Building a superpotential for a sum of inverse powers in two dimensions, one function at a time

In the continuum in two dimensions, H = −∇² + V(r) (ħ = 1, mass ½), with V(r) = −1/√r − 6/r. Bound the lowest level E with m = 0 and with |m| = 2 by factorizing H. Errors are relative to the binding energy.

Bounds are rounded outwards (lower ones down, upper ones up). Errors come from the printed numbers, unless stated otherwise.

For m = 0 and any φ(r), let A = d/dr − 1/(2r) + φ. On reduced radial functions H = A†A + L, where L = V + φ′ + φ/r − φ², so E ≥ inf L (Barta), as A†A ≥ 0. If the solution of Au = 0 has a finite norm and energy, it gives the upper bound ⟨L⟩. Maximizing inf L is a convex problem. Of 28 candidate terms, each step adds the one that does best and can be rounded and proved in interval arithmetic, with near ties going to the shorter formula. A few of the others, picked by rank, are compared with it, using unrounded and uncertified optima. The tables give each step's bounds, L at a few radii, and the time to round and prove the lower bound. Errors are measured from the middle of the node count's interval.

1. Alone, a constant leaves an error of 1.0%. Using 1/(0.5 + r) instead would make it 28 times as large, and using e^(−2r) instead would make it 32 times as large. With φ = 6.14, L = 0.14/r − 1/√r − 37.6996 ≥ −39.49, tightest at r ≈ 0.078. Here u = √r exp(−6.14r).
2. Adding 1/(0.1 + r) removes 90% of the error. That gain would be 92% as large with e^(−10r), 66% with r e^(−4r²) and under 1% with 1/√r. With φ = 6.186 − 0.0125/(0.1 + r), L = 0.186/r − 1/√r − 38.266596 − 0.0125/(r(0.1 + r)) + 0.15465/(0.1 + r) + 0.01234375/(0.1 + r)² ≥ −39.129, tightest at r ≈ 0.028 and 0.19. Here u = √r (0.1 + r)^(0.0125) exp(−6.186r).
3. Adding e^(−10r) removes 38% of the error. That gain would be 95% as large with 1/r, 33% with r/√(0.01 + r²) and 3.0% with 1/√r. With φ = 6.208 − 0.0216/(0.1 + r) + 0.0611e^(−10r), L = 0.208/r − 1/√r − 38.539264 − 0.0216/(r(0.1 + r)) + 0.2681856/(0.1 + r) + 0.02113344/(0.1 + r)² + 0.0611e^(−10r)/r − 1.3696176e^(−10r) + 0.00263952e^(−10r)/(0.1 + r) − 0.00373321e^(−20r) ≥ −39.113, tightest at r ≈ 0.020, 0.14 and 0.54.

A validated node count gives −39.0867989 < E < −39.0867988.
step | lower | error | upper | error | L(0.008) | L(0.056) | L(0.14) | L(0.27) | L(0.6) | time
1 | −39.49 | 1.0% | −39.08599 | 0.0021% | −31.38 | −39.43 | −39.37 | −39.11 | −38.76 | 10 ms
2 | −39.129 | 0.11% | −39.086773 | 0.000066% | −38.174 | −39.103 | −39.124 | −39.119 | −39.031 | 60 ms
3 | −39.113 | 0.067% | −39.086784 | 0.000038% | −38.619 | −39.086 | −39.112 | −39.107 | −39.112 | 0.1 s

Refitting without one term multiplies the final unrounded error by 270 (a constant), 2.8 (1/(0.1 + r)) and 1.6 (e^(−10r)). At step 3 the dual optimum (uncertified), the lowest-energy distribution that these terms can't rule out, puts probabilities 0.133, 0.762 and 0.105 at r ≈ 0.0205, 0.137 and 0.559. Its ⟨r⟩ ≈ 0.166 and ⟨V⟩ ≈ −76.6 compare with the true 0.163 and −76.6.

For |m| = 2, L = V + φ′ + 5φ/r − φ².

1. Alone, a constant leaves an error of 0.86%. Using 1/(10 + r) instead would make it 7.3 times as large, and using e^(−0.1r) instead would make it 8.5 times as large. With φ = 1.34, L = 0.7/r − 1/√r − 1.7956 ≥ −2.153, tightest at r ≈ 2.0. Here u = r^(5/2) exp(−1.34r).
2. Adding 1/(2 + r) removes 97% of the error. That gain would be 97% as large with e^(−0.5r). With φ = 1.399 − 0.2648/(2 + r), L = 0.995/r − 1/√r − 1.957201 − 1.324/(r(2 + r)) + 0.7409104/(2 + r) + 0.19468096/(2 + r)² ≥ −2.13519, tightest at r ≈ 1.2 and 3.0. Here u = r^(5/2) (2 + r)^(0.2648) exp(−1.399r).
3. Adding r/(1 + r²) removes 59% of the error. That gain would be 94% as large with e^(−0.5r). With φ = 1.3995 − 0.287/(2 + r) + 0.01176r/(1 + r²), L = 0.9975/r − 1/√r − 1.95860025 − 1.435/(r(2 + r)) + 0.803313/(2 + r) + 0.07056/(1 + r²) − 0.03291624r/(1 + r²) + 0.204631/(2 + r)² + 0.00675024r/((2 + r)(1 + r²)) − 0.0236582976r²/(1 + r²)² ≥ −2.13491, tightest at r ≈ 0.90 and 2.4.

A validated node count gives −2.13471447 < E < −2.13471445.
step | lower | error | upper | error | L(0.6) | L(1.3) | L(2.1) | L(3.2) | L(5) | time
1 | −2.153 | 0.86% | −2.13447 | 0.011% | −1.920 | −2.134 | −2.152 | −2.136 | −2.103 | 10 ms
2 | −2.13519 | 0.022% | −2.13471388 | 0.000027% | −2.12482 | −2.13510 | −2.13494 | −2.13517 | −2.13343 | 70 ms
3 | −2.13491 | 0.0092% | −2.13471428 | 8.4×10⁻⁶% | −2.13383 | −2.13484 | −2.13489 | −2.13473 | −2.13268 | 0.1 s

At step 3 the dual optimum (uncertified), the lowest-energy distribution that these terms can't rule out, puts probabilities 0.1653 and 0.8347 at r ≈ 0.875 and 2.43. Its ⟨r⟩ ≈ 2.17 and ⟨V⟩ ≈ −3.91 compare with the true 2.24 and −3.91.

These factorizations alone put the excitation energy between 36.951 and 36.979.